Closed-walk bounds for the Kitaev model on the doubly decorated honeycomb lattice, K = (3, 2)

Spins 1/2, with their three Pauli matrices Γ, sit on the infinite honeycomb lattice with two extra sites in a row on every bond. Its 2D cell has eight sites (A1, A2, B1 to B6), and B6(−1,0) is B6 shifted by (−1,0) cells. Each cell's nine bonds form two symmetry classes:
class 1, K₁ = 3: A1–B1, A1–B2, A1–B3, A2–B4, A2–B5, A2–B6 (making three-arm stars)
class 2, K₂ = 2: B1–B4, B2–B6(−1,0), B3–B5(0,−1) (making dimers)
A site uses a different Γ for each of its bonds in H = Σ K ΓᵢΓⱼ. Bound the ground-state energy per site, e, without assuming a flux sector.

Bounds are rounded outwards (lower ones down, upper ones up). Gaps come from the printed bounds.

Kitaev's mapping turns H into free Majorana fermions with conserved bond signs uᵢⱼ = −uⱼᵢ = ±1. For the best signs, e = −⟨|ε|⟩/2, averaged over the eigenvalues ε of Mᵢⱼ = iKuᵢⱼ. Row sums show |ε| ≤ 9. The moments μₙ = ⟨εⁿ⟩ count closed walks, and odd loops cancel against their reverses. Let w₁ be the mean product of iu around these loops, from −1 (π flux) to 1:
w₁: A1–B1–B4–A2–B6–B2(1,0)–A1(1,0)–B3(1,0)–B5(1,−1)–A2(1,−1)–B4(1,−1)–B1(1,−1)–A1(1,−1)–B2(1,−1)–B6(0,−1)–A2(0,−1)–B5(0,−1)–B3, one 18-site loop a cell
With ΣK² = 27 at A1 and 13 at B1,
  μ₂ = 33/2
  μ₄ = 969/2
  μ₆ = 31281/2
  μ₈ = 1044177/2
  μ₁₀ = 35635353/2
  μ₁₂ = 1237349913/2
  μ₁₄ = 43563411393/2
  μ₁₆ = 1551016485537/2
  μ₁₈ = 55728603102633/2 + 153055008w₁
  μ₂₀ = 2017479680723049/2 + 31631368320w₁

Cauchy–Schwarz gives e ≥ −√μ₂/2 ≥ −2.0311. An even polynomial that touches t = |ε| from above at 2 and 6 uses more:
  10944 + 3760t² − 92t⁴ + t⁶ − 12288t = (t − 2)²(t − 6)²(76 + 16t + t²) ≥ 0.
Averaging gives 12288⟨|ε|⟩ ≤ 88101/2 for any flux. So e ≥ −29367/16384 > −1.7925.

For a trial sector, take u = 1 along each bond as listed, but −1 on A2–B5, repeated in every cell. Then w₁ = 1, and this sector has μ₄ = 969/2 and μ₆ = 31281/2. Hölder's inequality gives e ≤ −√(μ₂³/μ₄)/2 ≤ −1.5224, and polynomials under |ε| of degree 8, 12, 16, 20 and 60 give −1.6357, −1.7101, −1.7201, −1.7242 and −1.7420. An uncertified band sum is −1.7429.

Any even polynomial above |ε| on [0, 9] bounds e from below once every loop is given its worst flux. A linear program picks one of each degree, and Sturm's theorem checks it. The last two columns describe the uncertified optimum.
degree | loop types | e ≥ | relative gap to −1.7420 | touches at t | w₁
2 | 0 | −2.0311 | 17% | 4.1 | –
4 | 0 | −1.9475 | 12% | 3.6, 9.0 | –
6 | 0 | −1.7872 | 2.6% | 1.8, 5.7 | –
8 | 0 | −1.7794 | 2.1% | 1.7, 5.7, 9.0 | –
10 | 0 | −1.7628 | 1.2% | 1.5, 4.8, 6.0 | –
12 | 0 | −1.7617 | 1.1% | 1.5, 4.7, 5.9, 9.0 | –
14 | 0 | −1.7559 | 0.80% | 1.3, 3.0, 5.2, 6.1 | –
16 | 0 | −1.7545 | 0.72% | 1.2, 2.7, 5.1, 6.1, 9.0 | –
18 | 1 | −1.7475 | 0.32% | 0.8, 2.0, 4.8, 5.7, 6.1 | 1
20 | 1 | −1.7469 | 0.28% | 0.8, 2.0, 4.8, 5.6, 6.1 | 1

The best lower bound is the table's entry for degree 20, from a separate polynomial that isn't printed. So −1.7469 ≤ e ≤ −1.7420. The 0.0049 between the bounds is too wide for this energy argument to fix the sign of w₁.